He⁺ in an anisotropic trap, odd in z: finding a lower bound with a short, complete proof

An electron moves at distance r from a charge 2 fixed at the origin, and at distance ρ from the z axis. A harmonic trap centred on the origin has frequency 0.1 along z and 0.3 across. E is the lowest level with angular momentum 0 about the z axis that is odd in z. In atomic units
  H = −∇²/2 + V, with V = −2/r + 9ρ²/200 + z²/200.
A large variational calculation gives a computed E, which guides the searches but is not used in the proofs. The task is to prove a lower bound without a basis set, and to find an upper bound.

The configurations are 0 ≤ ρ ≤ r, and V = −2/r + r²/200 + ρ²/25. The lowest state is unique and has no nodes beyond those that its symmetry forces, so it is χ times a function of r and ρ, where χ = z. As ∇²χ = 0, ∇²(χf) = χΔf, where Δf = ∇²f + 2∇χ·∇f/χ. Then
  |∇r|² = 1, |∇ρ|² = 1, ∇r·∇ρ = ρ/r, Δr = 4/r, Δρ = 1/ρ.

The local energy of φ = χ exp(−S) is
  W = Hφ/φ = V + ΔS/2 − |∇S|²/2.
For any state ψ of this form, integration by parts gives ⟨ψ|H − W|ψ⟩ = ∫|∇ψ − ψ∇φ/φ|²/2 ≥ 0, so E ≥ inf W (Barta's inequality). Here S must be finite inside the region. It may have cusps, but no kink across a surface, which would add a delta function to W. To be checked by hand, the proof must be short, so allow at most 15 terms in the numerator of W minus a constant, as one fraction in r and ρ. Limits are for ε → 0⁺. Proved bounds are rounded outwards.

A beam search adds simple terms to S one at a time, within that limit, with constants sized from the variational calculation. At each step it keeps up to three forms of S, judged by their gap to the computed E and the length of the numerator, and in all it tries about 80. The steps below retrace the winning form, and show in hindsight that all but the last fall short of the final bound. Each new term is compared with others that are picked afterwards, from those that do clearly worse, or from the best few of those that are too long for the search.

Start with S = αr, for which
  W = 2(α − 1)/r − α²/2 + r²/200 + ρ²/25.
A search over simple configurations finds one that bounds inf W from above.
  At r = 2, ρ = 0 (along the axis), W is W₁ = −α²/2 + α − 49/50.
So inf W ≤ W₁ = −12/25 − (α − 1)²/2. Whatever the coefficients, that is at most −0.48.

Some candidates for a term βf, with all the coefficients optimized (computed):
  f | terms in the numerator | best β | inf W
  ρ³/r | 9 | no gain (meaning under about 1% of what is left to gain)
  (r² − ρ²)²/r² | 12 | −0.013 | −0.449
  ρ² | 5 | 0.032 | −0.421
  ln(5 + r) | 9 | −0.75 | −0.474
  ρ²/(2 + ρ) | 18 | 0.11 | −0.430
The winning form has f = ρ², for which Δf = 4, so that S = αr + βρ² and
  W = 2(α − 1)/r + 2β − α²/2 − 2αβρ²/r + r²/200 + (1 − 50β²)ρ²/25.
A search over simple configurations finds a few that bound inf W from above.
  At r = 2, ρ = 0 (along the axis), W is W₁ = −α²/2 + α + 2β − 49/50.
  At r = 2, ρ = 2 (perpendicular to the axis), W is W₂ = −α²/2 − 4αβ − 8β² + α + 2β − 41/50.
  At r = 1, ρ = 1 (perpendicular to the axis), W is W₃ = −α²/2 − 2αβ − 2β² + 2α + 2β − 391/200.
So inf W ≤ 8W₁/15 + 11W₂/30 + W₃/10 = −α²/2 − 5αβ/3 − 47β²/15 + 11α/10 + 2β − 6113/6000, which is concave. Whatever the coefficients, that is at most −0.409.

Some candidates for a term γf, with all the coefficients optimized (computed):
  f | terms in the numerator | best γ | inf W
  (r² − ρ²)/(2 + r) | 17 | 0.096 | −0.402
  r² − ρ² | 6 | 0.016 | −0.412
  ρ³/r | 12 | −0.0037 | −0.416
  r²ρ²/(10 + r²) | 24 | 0.048 | −0.400
Another candidate within the limit, ρ²/r, does better at this step. But the winning form has f = r² − ρ², for which Δf = 6, so that S = αr + βρ² + γ(r² − ρ²) and
  W = 2(α − 1)/r + 2β + 3γ + r²/200 + ρ²/25 − (α + 2γr)²/2 − (2βρ − 2γρ)²/2 − ρ(2βρ − 2γρ)(α + 2γr)/r.
A search over simple configurations finds a few that bound inf W from above.
  At r = ε, ρ = 0 (at the origin, along the axis), εW tends to C₁ = 2α − 2, which must not be negative.
  At r = 1.7, ρ = 1.5 (at 62° to the axis), W is W₁ = −α²/2 − 45αβ/17 − 64αγ/85 − 9β²/2 − 32γ²/25 + 20α/17 + 2β + 3γ − 364487/340000.
  At r = 3, ρ = 0 (along the axis), W is W₂ = −α²/2 − 6αγ − 18γ² + 2α/3 + 2β + 3γ − 373/600.
So inf W ≤ 5W₁/8 + 3W₂/8 + C₁/12 = −α²/2 − 225αβ/136 − 185αγ/68 − 45β²/16 − 151γ²/20 + 235α/204 + 2β + 3γ − 1745921/1632000, which is concave. Whatever the coefficients, that is at most −0.4046.

Some candidates for a term δf, with all the coefficients optimized (computed):
  f | terms in the numerator | best δ | inf W
  ρ²/(10 + r²) | 25 | −0.38 | −0.387
  ρ²/r | 10 | −0.028 | −0.399
  ρ⁴/r² | 12 | −0.0064 | −0.402
Another candidate within the limit, ρ³/r², does better at this step. But the winning form has f = ρ²/r, for which Δf = 4/r − 6ρ²/r³, so that S = αr + βρ² + γ(r² − ρ²) + δρ²/r.
The optimum has α ≈ 1.03, β ≈ 0.0618, γ ≈ 0.0110 and δ ≈ −0.0283. To leave room to round the coefficients, aim for E ≥ −0.4. No short proof of that is found, so settle for E ≥ −0.404.

Round the coefficients to fractions one at a time, optimizing the rest again. Repeat with larger denominators, and keep the shortest proof found. With S = 103r/100 + 13ρ²/200 + (r² − ρ²)/80 − 3ρ²/(100r),
  ∂S/∂r = 103/100 + 3ρ²/(100r²) + r/40
  ∂S/∂ρ = 21ρ/200 − 3ρ/(50r)
  ΔS = 4/r + 9ρ²/(50r³) + 67/200
Multiply W + 0.404 by D = 80000r⁴, which is positive, one part at a time:
  D(V + 0.404) = −160000r³ + 32320r⁴ + 400r⁶ + 3200r⁴ρ²
  DΔS/2 = 160000r³ + 7200rρ² + 13400r⁴
  D|∇S|²/2 = (206r² + 6ρ² + 5r³)² + 6ρ²(206r² + 6ρ² + 5r³)(7r − 4) + 9r²ρ²(7r − 4)²
    = 42436r⁴ − 2328r²ρ² − 108ρ⁴ + 2060r⁵ + 8088r³ρ² + 252rρ⁴ + 25r⁶ + 651r⁴ρ²
  N = D(W + 0.404) = 7200rρ² + 3284r⁴ + 2328r²ρ² + 108ρ⁴ − 2060r⁵ − 8088r³ρ² − 252rρ⁴ + 375r⁶ + 2549r⁴ρ²
Put ρ = rv, with r ≥ 0 and 0 ≤ v ≤ 1. Then
  N = 3284r⁴ − 2060r⁵ + 7200r³v² + 375r⁶ + 2328r⁴v² − 8088r⁵v² + 2549r⁶v² + 108r⁴v⁴ − 252r⁵v⁴
Rounding each coefficient down gives N ≥ Q, where
  Q = r³Q₁
  Q₁ = 3280r − 2060r² + 7200v² + 375r³ + 2320rv² − 8090r²v² + 2540r³v² + 108rv⁴ − 252r²v⁴
    Its terms come closest to cancelling near r = 2.1, v² = 1, so try simple squares, including some that are small there, and choose among them by linear programming:
    = rv²(2 − r)²(2700 + 49v²) + (13 − 6r)²(2r + 85v²)/2 + 200r(1 − v²)(3 − r)² + 130r(3 − r)² + 10r(1 − v²)(5 + 2r + 4r²v²) + r(1 − v⁴)(88 + 56r + 9r²) + 3r + 35v²/2
In the final forms, every term is a product of squares and of factors that are nonnegative in the allowed ranges, so W ≥ −0.404 everywhere, and E ≥ −0.404.

For an upper bound, try ψ = χP exp(−S), with S = αr and P a polynomial. With the parameters optimized (computed), a constant polynomial gives −0.3707.
For one more term in it, eight candidates are tried. The best, and a few of those that do clearly worse, would give:
  rρ²: −0.3782
  ρ²: −0.3800
  r³: −0.3749
  r²: −0.3755
Keep ρ².
The other seven are tried for the next term, and are listed in the same way:
  rρ²: −0.3800
  r⁴: −0.3800
  ρ⁴: −0.3806
  r: −0.3809
Keep r.

Take S = 4r/3 and P = 11 − ρ² + 5r. By the variational principle E ≤ ⟨WP² + |∇P|²/2⟩/⟨P²⟩, where ⟨X⟩ is the mean of X with weight |χ|² exp(−2S). Here
  W = V + ΔS/2 − |∇S|²/2 = 2/(3r) − 8/9 + r²/200 + ρ²/25
  P² = 121 + 110r + 25r² − 22ρ² − 10rρ² + ρ⁴
  |∇P|²/2 = 25/2 − 10ρ²/r + 2ρ²
Averaged over directions with weight |χ|², ρ² → 2r²/5, ρ⁴ → 8r⁴/35 and ρ⁶ → 16r⁶/105. The radial integral has the weight r⁴, with r from 0 to ∞. Every integrand is then a polynomial times an exponential, and ∫rⁿ exp(−kr) = n!/kⁿ⁺¹.
With the exact means, ⟨P²⟩ = 22969/64 and ⟨WP² + |∇P|²/2⟩ ≈ −136.69, which proves E ≤ −0.3808.

Together, −0.404 ≤ E ≤ −0.3808, a window of 0.0232.